Delsarte–Yudin bounds for 7 pure states on ℂP² with the exponential repulsion exp(−2.5r)

N = 7 pure states of a system with 3 levels act as classical particles. Unit vectors x and y have the distance r = √(1 − |⟨x,y⟩|²). The energy E sums exp(−2.5r) over all 21 pairs, and E₀ is its minimum.

Bounds are rounded outwards (lower ones down, upper ones up). Gaps come from the printed bounds.

Write exp(−2.5r) as f(t), with t = |⟨x,y⟩|². The zonal polynomials of ℂP² are P₁ = (3t − 1)/2, P₂ = (10t² − 8t + 1)/3, P₃ = (35t³ − 45t² + 15t − 1)/4, P₄ = (126t⁴ − 224t³ + 126t² − 24t + 1)/5, … By the addition theorem, each structure factor S_k = 1 + (2/7) Σ_pairs P_k(t) is a sum of squares. For h = Σ c_k P_k,
E = 24.5 c₀ − 3.5 h(1) + Σ_pairs (f − h) + 3.5 Σ_(k≥1) c_k S_k,
so E₀ ≥ 24.5 c₀ − 3.5 h(1) if h ≤ f and c₁, c₂, … ≥ 0.

Where should h touch f? The uniform moments are ⟨t^j⟩ = 1/3, 1/6, … If S₁ to S_m vanished, a particle's 6 partners would have Σ t^j = 7⟨t^j⟩ − 1 = 4/3, 1/6, … up to j = m. Rule m, the Gauss or Radau quadrature for these sums, puts w partners at each root t of a polynomial. As f's derivatives are nonnegative, its Hermite interpolant there is an h ≤ f. Each has c_k ≥ 0, and proves E₀ ≥ 3.5 Σ w f. The last column is the rule's own 1 + Σ w P_(m+1)(t), which no real configuration can make negative. All entries are calculated from the unrounded t and w.
m | polynomial | t (w) | f(t) | lower bound | S_(m+1)
1 | 9t − 2 | 2/9 (6) | 0.1103 | 2.315740897 | 0.43
At m = 2 the rule needs w = −4.7 at t = 0. Rule 1 has S₃ = 1.7, S₄ = 0.69, S₅ = 0.86, S₆ = 1.3, S₇ = 0.81, and nothing negative up to k = 12, so by duality those degrees add nothing.

The best of 1000 numerical descents has, numerically, the same distances around every particle. Its pairs lie at t = 2/9 (×21), where f = 0.1103. Its verified energy gives 2.315740897 ≤ E₀ ≤ 2.315740898. Random positions average 3.1278, so the correlation energy (the amount that the upper bound saves) is 0.8121. Relative to the correlation energy, the gap is under 10⁻⁵% at degree 1.

This configuration is thus optimal to the accuracy shown. Numerically it has S₁ = 0, S₂ = 0.432, S₃ = 1.74.